Frustrating spins 1 on an 8-site fragment of the face-centred cubic lattice

All 8 sites have spin s = 1. H = Σ J Sᵢ·Sⱼ over 13 bonds:
J = 3 on 2–4, 2–7, 3–6
J = 2 on 1–3, 3–5, 3–8, 5–7, 6–7
J = x on 1–6, 1–8, 2–5, 3–7, 6–8
As x rises from 0, bound the first point x* at which the ground state's total spin changes.

Bounds are rounded outwards (lower ones down, upper ones up), and the intercepts and slopes of the states' lines are rounded up. Percentages come from the printed bounds.

Write H = A + xB. For x ≤ 0, Lieb–Mattis applies to the sublattices {1,2,5,6,8} and {3,4,7}, of spins 5×1 = 5 and 3×1 = 3, so S = 2. Let E be the lowest energy with S = 2, and F that of the other 8 sectors. Certified diagonalization (<0.1 s) gives, at x = 0:
S | multiplets | energy ≥ | slope ⟨B⟩ ≤
0 | 91 | −21.553 | −0.282
1 | 232 | −23.172 | 1.593
2 | 280 | −24.996 | 4.499
3 | 238 | −23.403 | 4.165
4 | 154 | −19.528 | 3.966
5 | 76 | −12.619 | 4.204
The 3 sectors left out have energy ≥ −3.715.

Split B into solvable pieces, with S(…) summing spins:
  0.5 S(1,6,8)² ≥ 0
  S₂·S₅ ≥ −1×(1 + 1) = −2
  S₃·S₇ ≥ −1×(1 + 1) = −2
Subtract the squares' s(s+1) terms, 1.5×2 = 3. So B ≥ −2 − 2 − 3 = −7. By Weyl, F ≥ −23.403 − 7x while E's state at x = 0 gives E ≤ −24.995 + 4.499x, so x* ≥ 1.592/11.499 ≥ 0.138.

E and F are concave, so they lie above their chords and below their states' lines ⟨A⟩ + x⟨B⟩. The spin holds while one of E's lines is under F's chords, and has changed once one of F's lines is under E's chords. A coarse scan first finds the spin changed at x = 1, so start there.
x = 1: E ≥ −20.947 with line −23.787 + 2.841x, and F ≥ −21.921 (S = 0) with line −21.441 − 0.479x.
  −24.995 + 4.499x minus F's chord is −1.592 at 0 and 1.425 at 1, so x* ≥ 1×1.592/3.017 ≥ 0.52.
  −21.441 − 0.479x minus E's chord is 3.555 at 0 and −0.973 at 1, so x* ≤ 1×3.555/4.528 ≤ 0.79.
x = 0.7: E ≥ −21.994 with line −24.74 + 3.925x, and F ≥ −22.137 (S = 1) with line −23.06 + 1.32x.
  −24.74 + 3.925x minus F's chord is −1.337 at 0 and 0.1445 at 0.7, so x* ≥ 0.7×1.337/1.4815 ≥ 0.631.
  −23.06 + 1.32x minus E's chord is 1.936 at 0 and −0.142 at 0.7, so x* ≤ 0.7×1.936/2.078 ≤ 0.653.
x = 0.64: E ≥ −22.2321 with line −24.8088 + 4.0263x, and F ≥ −22.2172 (S = 1) with line −23.0852 + 1.3566x.
  [0, 0.64] is safe: at worst, at 0.64, −22.231 < −22.218.
  −24.8088 + 4.0263x minus F's chord is −0.014768 at 0.64 and 0.14661 at 0.7, so x* ≥ 0.64 + 0.06×0.014768/0.161378 ≥ 0.6454.
  −23.0852 + 1.3566x minus E's chord is 0.015124 at 0.64 and −0.14158 at 0.7, so x* ≤ 0.64 + 0.06×0.015124/0.156704 ≤ 0.6458.

So 0.6454 ≤ x* ≤ 0.6458. The width is 0.062% of the lower end, and Weyl's bound reached 21% of that end. To first order in x, S = 1 would cross at (−23.172 + 24.996)/(4.499 − 1.593) ≈ 0.628. Classical spins start to cant near 0.667. Further diagonalization finds a ground state with S = 1 at x = 0.648; S = 0 at x = 1 and 2; S = 1 at x = 3, 4, 6, 10 and 20.